Is Seidl's plan optimal for two electrons with a softened Coulomb repulsion?

On a continuous line, the unit cells from x = 0 to 9 have constant densities ρ = A 0.1, B 0.1, C 0.1, D 0.1, E 0.2, F 0.2, G 0.3, H 0.4, J 0.5. Pairs at distance d repel with w = 1/√(d² + 6.25). V is the least mean repulsion of any plan, a joint distribution of the 2 positions with density ρ.

Bounds on V are rounded outwards (lower ones down, upper ones up), and percentages come from the printed numbers. Numbers after “at least” are rounded down, and those after “within” up, as is the constant κ.

With ∫xρ = 12 and ∫x²ρ ≈ 83.67, the mean d² of a pair is at most 2(83.67 − 144/2) ≈ 23.3, which would need a fixed centre of mass. As w is falling and convex in d², V ≥ 0.183.

The running totals of ρ are 0.1, 0.2, 0.3, 0.4, 0.6, 0.8, 1.1, 1.5, 2. Seidl's plan puts particles where they reach t and t + 1, for t uniform in (0, 1), moving linearly through
t | positions | repulsion, at the unrounded positions
0 | 0, 6.67 | 0.140
0.1 | 1, 7 | 0.154
0.2 | 2, 7.25 | 0.172
0.3 | 3, 7.5 | 0.194
0.4 | 4, 7.75 | 0.222
0.5 | 4.5, 8 | 0.232
0.6 | 5, 8.2 | 0.246
0.8 | 6, 8.6 | 0.277
1 | 6.67, 9 | 0.292
Integrating over t gives V ≤ 0.2258537. The plan would be optimal if w were convex in d, but w is concave below d ≈ 1.77. The tangent at d = 3.19 stays under w down to 0, and using it on that stretch makes w convex and gives V ≥ 0.2250322. The two differ because neighbours come within 2.34.

A plan on cell centres becomes a continuous one, with the same distances, when all particles slide together across their cells. This one gives V ≤ 0.2304:
probability | cells | d | repulsion, rounded
0.1 | AG | 6 | 0.1538
0.1 | BH | 6 | 0.1538
0.1 | CH | 5 | 0.1789
0.1 | DH | 4 | 0.2120
0.1 | EH | 3 | 0.2561
0.1 | EJ | 4 | 0.2120
0.2 | FJ | 3 | 0.2561
0.2 | GJ | 2 | 0.3123

For a lower bound, take any plan and round each coordinate up or down at random, independently and without bias, to a mesh of spacing h. That adds a variance of h²/6 on average, so if w″ ≤ κ the repulsion rises by at most κh²/6 for each pair. Here w″ peaks at d² = 9.375, and κ = 0.013 suffices. Whatever the plan, each cell's weight goes equally to its ends, giving node occupations m. So for any potential u on the nodes, the rounded plan costs at least the mesh bound, Σmu + min(repulsion − Σu), minimized over all their configurations. For h = 1, with an optimal u rounded:
x = 0, 1, 2, 3, 4, 5, 6, 7, 8, 9: m = 0.05, 0.1, 0.1, 0.1, 0.15, 0.2, 0.25, 0.35, 0.45, 0.25; u = 0, 0.0193, 0.0444, 0.0775, 0.1106, 0.1547, 0.2092, 0.2655, 0.2324, 0.1778
Rounded down, Σmu is 0.35590 and the minimum is −0.13103, with particles at 5 and 8.

Finer meshes, with upper bounds from sliding plans across cells of side h (the best of which stands for V in gap/V), give
h | nodes | mesh bound | κh²/6, rounded up | V ≥ | V ≤ | gap/V | time
1 | 10 | 0.2248 | 0.0022 | 0.2226 | 0.2304 | 3.5% | 0.01 s
1/2 | 19 | 0.22560 | 0.00055 | 0.22505 | 0.22691 | 0.82% | 0.01 s
1/4 | 37 | 0.22580 | 0.00014 | 0.22566 | 0.22611 | 0.20% | 0.01 s
1/8 | 73 | 0.225840 | 0.000034 | 0.225806 | 0.225920 | 0.050% | 0.02 s
1/16 | 145 | 0.2258503 | 0.0000085 | 0.2258418 | 0.2258700 | 0.012% | 0.04 s
1/32 | 289 | 0.2258527 | 0.0000022 | 0.2258505 | 0.2258578 | 0.0032% | 0.1 s

The best of these bounds are 0.2258505 ≤ V ≤ 0.2258537, so Seidl's plan is within 0.0015%, but not proved optimal. Changing the range in w = 1/√(d² + s), and taking the better of the mesh h = 1/16 and the bounds from Seidl's plan:
s | V ≥ | V ≤ | Seidl's plan | which is
1 | 0.2726 | 0.2727 | 0.2727 | optimal, as the tangent at d = 1.28 leaves w unchanged at all its distances
2.25 | 0.2584 | 0.2585 | 0.2585 | optimal, as the tangent at d = 1.91 leaves w unchanged at all its distances
16 | 0.180990 | 0.180999 | 0.181857 | too high by at least 0.47%
56.25 | 0.1165 | 0.1166 | 0.1181 | too high by at least 1.2%